Entropy of a five-state model with exclusions on the square lattice

Each site of the infinite square lattice is in one of the states a, b, c, d, e. Nearest neighbours may not form the pairs be, cd, de or ee, in either order. All allowed configurations have weight 1. Bound κ = lim Z^(1/N), where Z sums these weights on a rectangle of N sites with free boundaries. The entropy per site is ln κ.

Bounds are rounded outwards (lower ones down, upper ones up). Gaps and percentages come from the printed numbers.

Let λₙ and μₙ be the growth factors of Z per row on an open strip and on a cylinder, with rows of n sites. Building Z column by column instead uses a matrix S that is symmetric, because the weights are mirror symmetric. Rayleigh's principle for S, with half of a strip as trial vector, gives κ^(n−m) ≥ λₙ/λₘ for odd m < n, and tr Sⁿ gives κⁿ ≤ μₙ for even n (Calkin–Wilf).

Each growth factor is the top eigenvalue of a transfer matrix T. Rows equivalent under spatial symmetry form one class. Entry (i, j) sums the weights of all rows of class j that can follow one of class i. Rows that are forbidden, or that nothing can follow, are left out.

Strip of 1, on a, b, c, d, e: T = [1 1 1 1 1; 1 1 1 1 0; 1 1 1 0 1; 1 1 0 1 0; 1 0 1 0 0] has the characteristic factor x⁴ − 5x³ + 4x² + 2x − 1, so λ₁ ≈ 3.8405.
Strip of 2, on aa, ab, ac, ad, ae, bb, bc, bd, cc, ce, dd: T = [1 2 2 2 2 1 2 2 1 2 1; 1 2 2 2 1 1 2 2 1 1 1; 1 2 2 1 2 1 2 1 1 2 0; 1 2 1 2 1 1 1 2 0 0 1; 1 1 2 1 1 0 1 0 1 1 0; 1 2 2 2 0 1 2 2 1 0 1; 1 2 2 1 1 1 2 1 1 1 0; 1 2 1 2 0 1 1 2 0 0 1; 1 2 2 0 2 1 2 0 1 2 0; 1 1 2 0 1 0 1 0 1 1 0; 1 2 0 2 0 1 0 2 0 0 1] maps (36, 33, 31, 25, 19, 30, 28, 24, 27, 17, 19) to (466, 430, 398, 327, 247, 394, 362, 308, 349, 222, 249), so 308/24 ≤ λ₂ ≤ 394/30. Numerically, λ₂ ≈ 12.971. Closing it changes nothing, so μ₂ = λ₂.

Each eigenvalue lies between a Rayleigh quotient and the largest ratio (Tv)ᵢ/vᵢ of a positive vector (Collatz–Wielandt), and what follows uses those enclosures unrounded, or the exact values. The table takes the best m, and gives the least gap so far in ln κ over the entropy, Δ ≈ 1.23 per site. The time at n = 5 includes finding μ₅.
n | m | κ ≥ | κ ≤ | gap/Δ | time
2 | 1 | 3.3772 | 3.6015 | 5.2% | <0.01 s
3 | 1 | 3.4020 | – | 4.6% | <0.01 s
4 | 3 | 3.4253 | 3.4326 | 0.17% | 0.02 s
5 | 3 | 3.4255 | – | 0.17% | 0.09 s
6 | 5 | 3.42575 | 3.42631 | 0.013% | 0.7 s
7 | 5 | 3.42575 | – | 0.013% | 0.7 s
8 | 7 | 3.425765 | 3.425823 | 0.0014% | 17 s

Parity matters here: λ₃/λ₂ = 3.4269 exceeds κ.

Altogether 1.231324 ≤ ln κ ≤ 1.231342. Averaging each interaction independently, like Pauling, gives κ ≈ 5 × (18/25)² = 2.5920, whose logarithm lies 23% of Δ below the lower bound.